A particle in a polyiamond of 36 triangles

▲A ▼B ▲C ▼D ▲E ▼F ▲G ·· ·· ··
·· ▲H ▼I ▲J ▼K ▲L ▼M ▲N ·· ··
▲O ▼P ▲Q ▼R ▲S ▼T ▲U ▼V ▲W ▼X
▼Y ▲Z ▼a ▲b ▼c ▲d ▼e ▲f ▼g ··
·· ·· ·· ▼h ·· ▼i ·· ▼j ·· ··

These equilateral triangles of side 1 are joined along their common edges. Bound the lowest eigenvalue λ₁ of the continuum −∇² with hard walls. How much must be known about the higher levels?

Bounds are rounded outwards (lower ones down, upper ones up), and the tabulated levels μ are rounded down and Ritz values up. Gaps come from the printed bounds.

The area is 9√3, so Faber–Krahn gives λ₁ ≥ 1.165. Along the three lattice directions, chord lengths ℓ are at most (5, 5, 4) in R, S, T and c; (5, 4, 4) in C, D, E, I, J, K and L; (4, 4, 4) in F, G and M. Each chord costs at least π²/ℓ², |∇ψ|² is 2/3 of the three squared derivatives' sum, and no triangle, listed or not, has a smaller Σ1/ℓ² than the first, so λ₁ ≥ (2π²/3)(1/25 + 1/25 + 1/16) ≥ 0.9376.

Crouzeix–Raviart functions are linear on each triangle and match only at edge midpoints. Their lowest level μ obeys μu = 16u − 4s, where s sums u over the other edges of an edge's two triangles. By Collatz–Wielandt, the largest s/u for any positive u on the 44 inner edges bounds μ from below:

edge | u | s | s/u ≤
AB | 6 | 20 | 3.334
BC | 20 | 6 + 25 + 41 = 72 | 3.600
CD | 25 | 20 + 41 + 31 = 92 | 3.680
CI | 41 | 20 + 25 + 38 + 66 = 149 | 3.635
DE | 31 | 25 + 29 + 59 = 113 | 3.646
EF | 29 | 31 + 59 + 17 = 107 | 3.690
EK | 59 | 31 + 29 + 79 + 78 = 217 | 3.678
FG | 17 | 29 + 32 = 61 | 3.589
GM | 32 | 17 + 63 + 36 = 116 | 3.625
HI | 38 | 41 + 32 + 66 = 139 | 3.658
HP | 32 | 38 + 26 + 53 = 117 | 3.657
IJ | 66 | 41 + 38 + 79 + 86 = 244 | 3.697
JK | 79 | 59 + 66 + 86 + 78 = 289 | 3.659
JR | 86 | 66 + 79 + 79 + 94 = 318 | 3.698
KL | 78 | 59 + 79 + 63 + 87 = 288 | 3.693
LM | 63 | 32 + 78 + 87 + 36 = 233 | 3.699
LT | 87 | 78 + 63 + 95 + 84 = 320 | 3.679
MN | 36 | 32 + 63 + 37 = 132 | 3.667
NV | 37 | 36 + 61 + 37 = 134 | 3.622
OP | 26 | 32 + 11 + 53 = 96 | 3.693
OY | 11 | 26 + 12 = 38 | 3.455
PQ | 53 | 32 + 26 + 79 + 59 = 196 | 3.699
QR | 79 | 86 + 53 + 59 + 94 = 292 | 3.697
Qa | 59 | 53 + 79 + 33 + 51 = 216 | 3.662
RS | 94 | 86 + 79 + 95 + 86 = 346 | 3.681
ST | 95 | 87 + 94 + 86 + 84 = 351 | 3.695
Sc | 86 | 94 + 95 + 63 + 65 = 317 | 3.687
TU | 84 | 87 + 95 + 61 + 67 = 310 | 3.691
UV | 61 | 37 + 84 + 67 + 37 = 225 | 3.689
Ue | 67 | 84 + 61 + 57 + 45 = 247 | 3.687
VW | 37 | 37 + 61 + 16 + 21 = 135 | 3.649
WX | 16 | 37 + 21 = 58 | 3.625
Wg | 21 | 37 + 16 + 23 = 76 | 3.620
YZ | 12 | 11 + 33 = 44 | 3.667
Za | 33 | 59 + 12 + 51 = 122 | 3.697
ab | 51 | 59 + 33 + 63 + 31 = 186 | 3.648
bc | 63 | 86 + 51 + 31 + 65 = 233 | 3.699
bh | 31 | 51 + 63 = 114 | 3.678
cd | 65 | 86 + 63 + 57 + 33 = 239 | 3.677
de | 57 | 67 + 65 + 33 + 45 = 210 | 3.685
di | 33 | 65 + 57 = 122 | 3.697
ef | 45 | 67 + 57 + 23 + 19 = 166 | 3.689
fg | 23 | 21 + 45 + 19 = 85 | 3.696
fj | 19 | 45 + 23 = 68 | 3.579

So μ ≥ 16 − 4×233/63 = 76/63, from LM and bc. Liu's bound 1/λ₁ ≤ 1/μ + (0.1893h)² allows for what such functions miss on triangles of side h. With h = 1 it gives λ₁ ≥ 1.156. From above, take a continuous piecewise linear ψ with these values on the lattice with h = 1/2, where dots lie on the wall:

     ·   ·   ·   ·   ·   ·   ·
   ·   0   2   5   6   6   4   ·
 ·   ·   ·   7  11  12  11   6   ·
       ·   7  13  16  16  13   7   ·
     ·   6  13  17  19  17  13   7   ·   ·   ·
   ·   5  10  15  18  18  16  11   5   2   ·
 ·   3   7  11  14  15  14  11   7   3   ·
   ·   3   5   8   9   9   8   6   3   ·
     ·   ·   ·   3   ·   3   ·   2   ·
               ·   ·   ·   ·   ·   ·
                 ·       ·       ·

With Σψ² = 5668 and Σψψ′ = 15450 over neighbouring pairs, λ₁ ≤ 32(17004 − 15450)/(17004 + 15450) ≤ 1.533. On finer meshes, the same two methods give:

h | edges | μ | lower | upper | gap/upper | time
1/2 | 196 | 1.375 | 1.358 | 1.523 | 11% | 20 ms
1/4 | 824 | 1.4128 | 1.408 | 1.468 | 4.1% | 40 ms
1/8 | 3376 | 1.4274 | 1.426 | 1.449 | 1.6% | 80 ms
1/16 | 13664 | 1.4333 | 1.4330 | 1.4420 | 0.62% | 1.1 s (also bounding λ₂ to λ₅)

The finest mesh also proves λ₂ ≥ ρ = 3.23. For a normalized trial state u of energy Λ < ρ and a field σ with div σ = −Λu, let η² = ∫|σ − ∇u|². Lehmann–Goerisch gives 1/λ₁ ≤ 1/Λ + ρη²/(Λ²(ρ − Λ)).

degree | triangles | η² | lower | upper Λ | gap/upper | time
2 | 144 | 0.016 | 1.420 | 1.449 | 2.0% | 30 ms
4 | 144 | 0.0042 | 1.4325 | 1.4401 | 0.53% | 30 ms
2 | 252, graded | 0.00223 | 1.4354 | 1.4395 | 0.28% | 30 ms
4 | 360, graded | 1.95×10⁻⁵ | 1.437463 | 1.437499 | 0.0025% | 80 ms

Keep degree 4 without grading, whose lowest Ritz values are 1.4401, 3.246, 3.778 and 5.770. With n states, ρ must bound level n + 1 and exceed the n-th of these.

n | source of ρ | ρ | λ₁ ≥ | gap/1.4401
1 | two equal discs (Krahn–Szegő) | 2.33 | 1.429 | 0.77%
1 | h = 1/2 | 3.01 | 1.4321 | 0.56%
1 | h = 1/4 | 3.16 | 1.4324 | 0.53%
1 | h = 1/16 | 3.23 | 1.4325 | 0.53%
2 | h = 1/16 | 3.75 | 1.4333 | 0.47%
4 | h = 1/16 | 6.17 | 1.4346 | 0.38%